The scattering parameter of the finite-range potential ln²(r) in two dimensions, |m| = 1, bounded by its Born series

In the continuum in two dimensions, H = −∇² + g v(r) (ħ = 1, mass ½), with v(r) = ln²(r) for r < 1 and v = 0 beyond. At zero energy and |m| = 1 the radial function R approaches r − a/r. How tightly do N Born terms confine a at g = −9.2 and g = 50, and what changes with |m| = 2?

Bounds are rounded outwards (lower ones down, upper ones up), as is the limit on the eigenvalues x, but coefficients in formulas go to the nearest. Percentages, except shares of μ, come from the printed numbers.

Expand R/r = Σ(−g)ⁿfₙ from the free solution f₀ = 1. Later orders are bounded and solve −fₙ₊₁″ − 3fₙ₊₁′/r = v fₙ with fₙ₊₁′(1) = −2fₙ₊₁(1). Then a = m₀g − m₁g² + m₂g³ − …, with mₙ = fₙ₊₁(1).

v f₀ = ln²(r)
f₁ = 1/8 − 7r²/64 + 3r² ln(r)/16 − r² ln²(r)/8
m₀ = 1/64 = 0.015625
v f₁ = ln²(r)/8 − 7r² ln²(r)/64 + 3r² ln³(r)/16 − r² ln⁴(r)/8
f₂ = 21/2048 − 7r²/512 + 3r² ln(r)/128 − r² ln²(r)/64 + 703r⁴/165888 − 203r⁴ ln(r)/13824 + 13r⁴ ln²(r)/576 − 19r⁴ ln³(r)/1152 + r⁴ ln⁴(r)/192
m₁ = 17/20736 ≈ 0.0008198302
m₂ = 68657/1358954496, m₃ ≈ 3.238385×10⁻⁶, m₄ ≈ 2.099516×10⁻⁷, m₅ ≈ 1.365966×10⁻⁸, m₆ ≈ 8.897116×10⁻¹⁰

These are moments of a positive measure μ on the eigenvalues x of the Birman–Schwinger kernel K = √v (−∇²)⁻¹ √v, and a = ∫ g dμ/(1 + gx). Here Tr K = 1/8 = 0.125 and Tr K² = 5/1024 ≈ 0.0048828, which exceeds each x², so 0 < x < 1/14.3. For g > −14.3, Jensen's inequality for dμ shows that (g/64)/(1 + 17g/324) is below a for repulsion and above it for attraction. For x dμ it gives a ≤ g/64 − (17g²/20736)/(1 + 68657g/1114112). For (1 − 14.3x)dμ, whose mean is (m₁ − 14.3m₂)/(m₀ − 14.3m₁) ≈ 0.0249567, it gives a ≥ 0.00606641g/(1 + 0.0249567g) + 0.00955859g/(1 + 10g/143). With m₀m₂ − m₁² ≈ 1.1728×10⁻⁷, m₀m₃ − m₁m₂ ≈ 9.1804×10⁻⁹ and m₁m₃ − m₂² ≈ 1.0246×10⁻¹⁰, the two-point Gauss rule sharpens the first formula to (g/64 + 0.000403217g²)/(1 + 0.0782750g + 0.000873620g²). Decimals are shown rounded, while these formulas, the Born sums and the bounds use unrounded ones. The tables use such rules for N moments, fixing nodes at the ends of the range as needed (Radau, Lobatto), and gaps are relative to a as found by direct integration.

At g = −9.2 the sector has no bound state, since 9.2 < 14.3:
N | Born sum | lower | upper | gap
1 | −0.1437 | −0.404 | −0.143 | 84%
2 | −0.2131 | −0.339 | −0.277 | 20%
3 | −0.2525 | −0.3191 | −0.3039 | 4.9%
4 | −0.2757 | −0.3137 | −0.30982 | 1.3%
5 | −0.2895 | −0.31065 | −0.310165 | 0.16%
6 | −0.2978 | −0.310235 | −0.31019287 | 0.014%
7 | −0.3028 | −0.3101951 | −0.310193694 | 0.00045%
Direct integration (uncertified) gives −0.310193730, so the four-term sum misses by 11% and the Gauss rule by 0.12%.

At g = 50 the series diverges, its radius being below m₀/m₁ ≈ 19.06:
N | Born sum | lower | upper | gap
1 | 0.7813 | 0.173 | 0.782 | 239%
2 | −1.268 | 0.215 | 0.326 | 44%
3 | 5.047 | 0.241 | 0.280 | 15%
4 | −15.19 | 0.2520 | 0.266 | 5.5%
5 | 50.42 | 0.2529 | 0.25538 | 0.97%
6 | −163.0 | 0.254551 | 0.25513 | 0.23%
7 | 532.1 | 0.254572 | 0.254635 | 0.025%
Direct integration (uncertified) gives 0.254622, so the upper bound has 81% of the slack at N = 4.

With |m| = 2, R approaches r² − a/r², R/r² = Σ(−g)ⁿfₙ, f₀ = 1 and −fₙ₊₁″ − 5fₙ₊₁′/r = v fₙ with fₙ₊₁′(1) = −4fₙ₊₁(1):
v f₀ = ln²(r)
f₁ = 1/16 − 13r²/216 + r² ln(r)/9 − r² ln²(r)/12
m₀ = 1/432 ≈ 0.002314815
v f₁ = ln²(r)/16 − 13r² ln²(r)/216 + r² ln³(r)/9 − r² ln⁴(r)/12
f₂ = 127/55296 − 13r²/3456 + r² ln(r)/144 − r² ln²(r)/192 + 2645r⁴/1769472 − 407r⁴ ln(r)/73728 + 509r⁴ ln²(r)/55296 − 17r⁴ ln³(r)/2304 + r⁴ ln⁴(r)/384
m₁ = 53/1769472 ≈ 0.00002995244
m₂ ≈ 5.422586×10⁻⁷, m₃ ≈ 1.100680×10⁻⁸
Now Tr K = 1/16 = 0.0625 and Tr K² = 19/27648 ≈ 0.00068721, so 0 < x < 1/38. For g > −38, 0.00168536g/(1 + 0.00794360g) + 0.000629456g/(1 + g/38) ≤ a ≤ g/432 − (53g²/1769472)/(1 + 0.0181040g). At g = −9.2 that is −0.024369 ≤ a ≤ −0.024338, around the integrated −0.02435186, a gap of 0.13% instead of 4.9%. The Gauss rule (g/432 + 0.0000297587g²)/(1 + 0.0257952g + 0.0000995203g²) gives a ≤ −0.02435136. Numerically, the largest x is 1/45.25 instead of 1/15.34, and its share of μ 41% instead of 74%.